Relaxation rate of a facilitated spin chain

In equilibrium the sites of an infinite chain independently hold 0 or 1, with probabilities 1/3 and 2/3. Site i is redrawn at rate 1 if at least one of the sets {i − 1}, {i + 1, i + 2} and {i + 2, i + 3} holds only 1's, and is frozen otherwise. Bound the generator's gap Δ.

All bounds are rounded outwards (lower ones down, upper ones up). The percentage width comes from the printed bounds.

Minus the generator is H = Σhᵢ, where hᵢ = g(1 − average over site i), and the rate g depends on the context, which is written with a dot for that site. A site with 111 on its right is always mobile, so that string can spread to free any site, and only constants are invariant.

On 2 free sites (in parentheses) between fixed ones, the nonzero blocks of H are
0(00,01)011 (and 4 more with this spectrum): [[2,−2], [−1,1]]/3, eigenvalues 0, 1
0(00,01,10,11)110 (and 4 more with this spectrum): [[4,−2,−2,0], [−1,3,0,−2], [−1,0,3,−2], [0,−1,−1,2]]/3, eigenvalues 0, 1 (×2), 2
0(01,10,11)100 (and 1 more with this spectrum): [[2,0,−2], [0,2,−2], [−1,−1,2]]/3, eigenvalues 0, 2/3, 4/3
1(00,01,10,11)000 (and 4 more with this spectrum): [[2,0,−2,0], [0,2,0,−2], [−1,0,3,−2], [0,−1,−1,2]]/3, characteristic polynomial x(x − 1)(3x² − 6x + 2), eigenvalues 0, (3 − √3)/3, 1, (3 + √3)/3

On 3 free sites, the slowest blocks of H are
1(000,001,010,011,100,101,110,111)000 (and 2 more with this spectrum): [[2,0,0,0,−2,0,0,0], [0,2,0,0,0,−2,0,0], [0,0,4,−2,0,0,−2,0], [0,0,−1,3,0,0,0,−2], [−1,0,0,0,3,0,−2,0], [0,−1,0,0,0,3,0,−2], [0,0,−1,0,−1,0,4,−2], [0,0,0,−1,0,−1,−1,3]]/3, characteristic polynomial x(x − 1)²(3x² − 6x + 2)(9x³ − 36x² + 39x − 8), eigenvalues 0, 0.266, (3 − √3)/3, 1 (×2), 1.48, …
1(000,001,010,011,100,101,110,111)100 (and 1 more with this spectrum): [[2,0,0,0,−2,0,0,0], [0,4,0,−2,0,−2,0,0], [0,0,4,−2,0,0,−2,0], [0,−1,−1,4,0,0,0,−2], [−1,0,0,0,3,0,−2,0], [0,−1,0,0,0,3,0,−2], [0,0,−1,0,−1,0,4,−2], [0,0,0,−1,0,−1,−1,3]]/3, characteristic polynomial x(x − 1)(81x⁶ − 648x⁵ + 2043x⁴ − 3216x³ + 2622x² − 1020x + 140), eigenvalues 0, 0.286, 0.742, 1, 1.23, …

Upper bounds. A test function Σₓe^(ikx)uₓ gives Δ ≤ f/S, its Dirichlet form over its variance, per site. Below, [w] is 1 where the string w occurs and 0 elsewhere. For u = [000000] at k = 0, f sums probability × rate × |change|² over one direction of each move that contributes: 00000(1→0)011 8/19683 × 1/3 × 4; 00000(1→0)11 8/6561 × 1/3 × 1; 10000(1→0)011 16/19683 × 1/3 × 1; 1(1→0)00000 4/2187 × 1/3 × 1. S is the Fourier sum of the covariances at all distances, and both come from unrounded values. The best few distinct bounds from each length of string, with k the best multiple of π/2 or π/3 for each u:
u | mean | covariance at distance 0, 1, … | k | S | f | Δ ≤
[0] | 1/3 | 2/9 | 0 | 2/9 | 140/729 | 70/81
[00] | 1/9 | 8/81, 2/81 | 0 | 4/27 | 92/729 | 23/27
[01] | 2/9 | 14/81, −4/81 | π | 22/81 | 176/729 | 8/9
[000] | 1/27 | 26/729, 8/729, 2/729 | 0 | 46/729 | 4/81 | 18/23
[101] | 4/27 | 92/729, −16/729, 8/729 | π | 140/729 | 136/729 | 34/35
[0000] | 1/81 | 80/6561, 26/6561, 8/6561, 2/6561 | 0 | 152/6561 | 4/243 | 27/38
[00000] | 1/243 | 242/59049, 80/59049, 26/59049, 8/59049, … | 0 | 158/19683 | 4/729 | 54/79
[000000] | 1/729 | 0.00137, 0.000455, 80/531441, 26/531441, … | 0 | 1444/531441 | 4/2187 | 243/361
Optimizing u on 2, 3, 7, 9 sites (2, 4, 64, 256 parameters, 0.6 s) gives Δ ≤ 0.789, 0.709, 0.374, 0.335 at k = 0.

Lower bounds. Let εₘ be the least nonzero level of m consecutive terms with the worst fixed boundary. Terms more than 3 apart commute, so their products are ≥ 0, and ‖h‖ ≤ 1. Squaring the block and adding its translates, as Knabe did, then gives Δ ≥ (mεₘ − 3²)/(m − 3), which no length below makes positive. More flexibly, a semidefinite program makes Σᵢⱼhᵢhⱼ/(m − |i − j|) − γΣhᵢ/m + Y⊗1 − 1⊗Y ≥ 0 on the block, where Y acts on the excited states of m − 1 terms, within each class of strings that they connect. Over all translates Y cancels and only distant products are missing, so H² ≥ γH and Δ ≥ γ.
m | largest matrix | εₘ ≥ | that boundary | unknowns in Y | γ | seconds
4 | 16 | 0.2074 | 1…000 | 383 | 0.0985 | 0.2
5 | 32 | 0.1772 | 1…000 | 1775 | 0.107 | 3
6 | 64 | 0.1595 | 1…000 | 7631 | 0.107 | 96
7 | 128 | 0.1481 | 1…000 | – | not run | 0.2
8 | 256 | 0.1402 | 1…000 | – | not run | 0.7

What mattered at m = 5. Each version of that inequality is limited by a worst block state (uncertified), whose products at distance 0, 1, … add up to about the best γ, in units of its energy. With Y = 0 it has 20, 20, 15, 26, 19% of its energy on successive terms (averaged over degenerate states), whereas Y forces equal shares.
version | % of its energy in the leading contexts | products by distance | γ
Y = 0 | 0·011: 29, 1·111: 26, 0·111: 25, 1·110: 8, the rest: 12 | 1.000, 0.187, −0.833, −0.821, 0.008 | none
no products beyond distance 3 | 1·000: 93, 1·100: 4, 1·010: 1, the rest: 2 | 1.000, −0.926, 0.031, 0.0001 | 0.104
full | 1·000: 95, 1·100: 4, the rest: 1 | 1.000, −0.939, 0.041, 0.004, 0.001 | 0.107

So 0.107 ≤ Δ ≤ 0.335, a width of 68% of the upper bound.